Enclosing the natural occupation numbers of 1,4-cyclohexadiene

1,4-Cyclohexadiene, C₆H₈, has the SMILES C1=CCC=CC1, whose order numbers its heavy atoms. Its heavy atoms are held planar, with these (x, y, z) in Å and their images under x → −x, y → −y and z → −z: C1 (0, −1.26, −0.67), C3 (0, 0, 1.50), H on C3 (−0.87, 0, 2.18). The other hydrogens lie on the outer bisectors, with C–H = 1.09 Å. π means odd in x. Ĥ is the Coulomb Hamiltonian of 8 π electrons (36 more are frozen) in 8 orbitals: π₁² π₂² π₃² π₄² of Hartree–Fock (RHF) in cc-pVDZ, and the 4 virtual π combinations closest to the STO-3G space. Its rounded integrals define a finite-basis problem, not the continuum one. Energies are in mEh, with totals counted from E(RHF) = −231.852 Eh. The Fock levels are π₁ −591 (33% on H), π₂ −557 (45% on H), π₃ −359, π₄ −329, π₅ 288, π₆ 294, π₇ 639 (48% on H) and π₈ 683 (40% on H). Percentages are uncertified weights of orbitals on atoms (all H together) and, below, of vectors in excitations i → a of the RHF determinant (only the largest are listed).

ψ is the lowest of 480 ¹Ag states (in D₂h), and n₁ ≥ … ≥ n₈ are the eigenvalues of its spin-summed one-electron density matrix. Given sharp floors L under its energy and β under the next level, bound them from the energies E and occupations of trial states φ: the normalized Møller–Plesset wavefunctions through a given order. Bounds are rounded outwards. Widths are taken from the printed bounds; other table entries, intermediate steps and diagnostics use unrounded values.

As an exception, sums of occupations come from their rounded bounds. The margin (±) from Weyl's inequality is rounded up.

The second ¹Ag level (23% π₃ π₄ → π₅ π₆), rounded down, is β = 370. A verified Cholesky factorization of Ĥ − β plus a rank-one term proves that only ψ lies below it (this step needs the whole matrix, and is not timed below). A converged Temple bound gives L ≈ −68.332. By Eckart, the angle between φ and ψ has sin²θ ≤ (E − L)/(β − L). Half of any orbital's occupation is a probability, sin²α, and no measurement separates two states by more than their angle, so α moves by at most θ. By min–max this holds for each n_k.

Order 2 lies 2.7935 above L, so θ ≤ arcsin √(2.7935/438.332) ≈ 0.07992. Its n₅ = 0.0448 has α = 0.1502, so ψ's lies between 2 sin²(0.1502 − θ) and 2 sin²(0.1502 + θ), in [0.009, 0.105]. Its n₄ = 1.9551 has α = 1.4204, so ψ's lies between 2 sin²(1.4204 − θ) and 2 sin²(1.4204 + θ), in [1.895, 1.991]. Weyl's inequality with the trace distance gives only n₅ = 0.0448 ± 0.160, which does not even prove it positive. The last column divides by the uncertified true n₅ = 0.0692.
φ | dimension | ms to find φ | E − L | θ ≤ | true θ (uncertified) | n₄ of φ | of ψ | n₅ of φ | of ψ | width/n₅
RHF | 1 | <0.1 | 68.3 | 0.406 | 0.28 | 2 | [1.688, 2] | 0 | [0, 0.312] | 4.5
order 1 | 49 | 1 | 12.8 | 0.172 | 0.13 | 1.9783 | [1.851, 2] | 0.0215 | [0, 0.148] | 2.1
order 2 | 327 | 2 | 2.79 | 0.0800 | 0.058 | 1.9551 | [1.895, 1.991] | 0.0448 | [0.009, 0.105] | 1.4
order 3 | 475 | 2 | 0.639 | 0.0383 | 0.026 | 1.9419 | [1.913, 1.965] | 0.0580 | [0.035, 0.087] | 0.75
order 4 | 480 | 2 | 0.144 | 0.0182 | 0.012 | 1.9355 | [1.922, 1.948] | 0.0645 | [0.052, 0.078] | 0.38
order 6 | 480 | 3 | 0.00629 | 0.00379 | 0.0022 | 1.9315 | [1.9287, 1.9343] | 0.0686 | [0.0658, 0.0715] | 0.082
order 8 | 480 | 3 | 0.000202 | 0.000680 | 0.00035 | 1.9309 | [1.93044, 1.93144] | 0.0692 | [0.06870, 0.06970] | 0.014

With order 8's θ ≤ 0.000680:
occupation | φ's natural orbital | in φ | α | in ψ
n₁ | 100% π₂ | 1.98938 | 1.49788 | [1.98918, 1.98959]
n₂ | 89% π₁ | 1.98925 | 1.49740 | [1.98904, 1.98945]
n₃ | 89% π₄ | 1.93466 | 1.38905 | [1.93417, 1.93515]
n₄ | 100% π₃ | 1.93094 | 1.38388 | [1.93044, 1.93144]
n₅ | 100% π₆ | 0.06920 | 0.18710 | [0.06870, 0.06970]
n₆ | 96% π₅ | 0.06555 | 0.18204 | [0.06506, 0.06604]
n₇ | 100% π₇ | 0.01065 | 0.07303 | [0.01045, 0.01085]
n₈ | 96% π₈ | 0.01037 | 0.07206 | [0.01017, 0.01057]

The weak occupations, from n₅ on, add up to [0.1543, 0.1572], while 8 less the others gives [0.1543, 0.1572]. Between 0.02 and 1.98, a common rule for choosing active orbitals, lie n₃ to n₆, and provably no others. Lowering L by 0.1 would widen n₅ to [0.058, 0.081], by 1 to [0.038, 0.109] and by 10 to [0.002, 0.219].